Ten spin-½ bosons on Haldane's sphere at 2l = 8 with V₀ and V₁ repulsion, total spin 0

N = 10 spin-½ bosons share the 9 orbitals of one Landau level on a sphere, a finite shell with l = 4. That is the value 2l = N − 2 of the Moore–Read ν = 1 state. With n_m the number of pairs of angular momentum 2l − m (spin triplets for even m, singlets otherwise), and Haldane's pseudopotentials V_m as coefficients,
H = n₀ + 0.5 n₁.
Bound the lowest energy E with total spin S = 0.

Bounds are rounded outwards (lower ones down, upper ones up), and the certificate's constant down. Gaps come from the printed numbers, and the shares of the excess are rounded to sum to 100%.

The 9 numbers n_m ≥ 0 sum to 45, of which S(S + 1)/2 + 3N(N − 2)/8 = 30 are triplets. Spread evenly over the pair states they give 14.46, the mean energy of all 169,884 states with S = S_z = 0. The best S = 0 vector in 67,095 occupation states (23 s) gives E ≤ 7.54. Gaps to the upper bound are given as shares of the 6.92 gained below that mean.

Minimizing ⟨H⟩ over mean n_m, under conditions that every state obeys, bounds E from below. The rank-k density multipole has the square G_k = 10 + 2 Σ R_k(m) n_m ≥ 0, where the 6j symbol in R_k(m) = 9(−1)^m{4 4 8−m; 4 4 k} makes it a polynomial in x = (8 − m)(9 − m)/40 − 1: R₁ = x, R₂ = (120 x² + 3 x − 40)/77. The spin density gives G′_k = 30 + 2 (Σ_triplet − 3 Σ_singlet) R_k n_m ≥ 0.
The G_k with k ≤ 1 leave the bound at the trivial 0.
With G₁ and G₂ alone, the minimum 4.63 has n₀ = 22/9, n₁ = 355/81, n₂ = 248/9 and n₇ = 860/81, where R₂ ≈ 0.509, −0.255, −0.514, 0.850 and G₁ = G₂ = 0.
With G₁, …, G₃ alone, the minimum 5.25 has n₀ ≈ 5.25, n₂ ≈ 24.75, n₃ = 320/81, n₅ ≈ 4.18 and n₇ = 103/15, where R₃ ≈ 0.255, −0.155, 0.318, 0.248, −0.700 and G₁ = G₂ = G₃ = 0.
With G₁, …, G₈ alone, the minimum 5.33 has n₀ ≈ 5.33, n₂ ≈ 23.81, n₃ ≈ 5.47, n₅ ≈ 3.28, n₇ ≈ 6.25 and n₈ ≈ 0.855, where R₈ ≈ 4×10⁻⁵, 0.006, −0.028, −0.255, −0.800, 1.000 and G₁ = G₂ = G₃ = G₈ = 0.
Each row gives the bound, and the multipole that its minimum violates most (relative to its constant term), both from unrounded n_m.
conditions | E ≥ | gap | worst multipole | time
G_k, k ≤ 1 | 0.00 | 109% | G₂ = −30 | <1 ms
G_k, k ≤ 2 | 4.63 | 42% | G₃ = −17 | <1 ms
G_k, k ≤ 3 | 5.25 | 33% | G′₂ = −20 | <1 ms
G_k, k ≤ 4 | 5.25 | 33% | G′₂ = −20 | <1 ms
G_k, k ≤ 5 | 5.25 | 33% | G′₂ = −20 | <1 ms
G_k, k ≤ 6 | 5.25 | 33% | G′₂ = −20 | <1 ms
G_k, k ≤ 8 | 5.33 | 32% | G′₂ = −9.3 | 1 ms
all G_k, G′_k | 5.39 | 31% | all ≥ 0 | 2 ms

A rounded certificate for the full linear program subtracts
0.2993 G₁ + 0.2364 G₂ + 0.0644 G₃ + 0.0073 G′₂ − 0.0538 (triplets − 30)
from H, leaving the constant −7.8340 and pair energies ≥ 0.2938. So E ≥ 45·0.2938 − 7.8340 ≥ 5.38. The best trial state's excess of 2.16 over that sits, by unrounded values, in G₂ (30%), G₃ (26%), n₁ (19%), n₄ (13%) and G′₂ (8%), with the other 4% in smaller terms. The unrounded certificate, which isn't printed, proves the stronger 5.39.

In all, 5.39 ≤ E ≤ 7.54, with the lower bound from the unrounded certificate.

The mean n_m at each optimum, and the structure factor from all the unrounded n_m (uncertified):
m | x | spread evenly | linear program | best trial
0 | 0.80 | 11.33 | 5.40 | 6.11
1 | 0.40 | 6.25 | 0 | 2.84
2 | 0.05 | 8.67 | 23.02 | 16.33
3 | −0.25 | 4.58 | 6.75 | 5.52
4 | −0.50 | 6.00 | 0 | 3.90
5 | −0.70 | 2.92 | 2.51 | 4.03
6 | −0.85 | 3.33 | 0 | 3.28
7 | −0.95 | 1.25 | 5.73 | 2.61
8 | −1.00 | 0.67 | 1.58 | 0.38
G_k/10 for k = 1, …, 8, linear program: 0, 0, 0, 3.81, 2.13, 1.74, 0.89, 0.26.
Best trial: 0.01, 0.28, 0.85, 2.07, 2.09, 1.32, 1.16, 0.85.

The same conditions, spin by spin:
S | E ≥ | E ≤
0 | 5.39 | 7.54
1 | 5.34 | 7.39
2 | 5.23 | 7.34
3 | 5.09 | 7.13
4 | 5.01 | 6.82
5 | 5.00 | 6.42
No spin is excluded for the ground state. A Zeeman term −B S_z forces S = 5 when B > 1.41.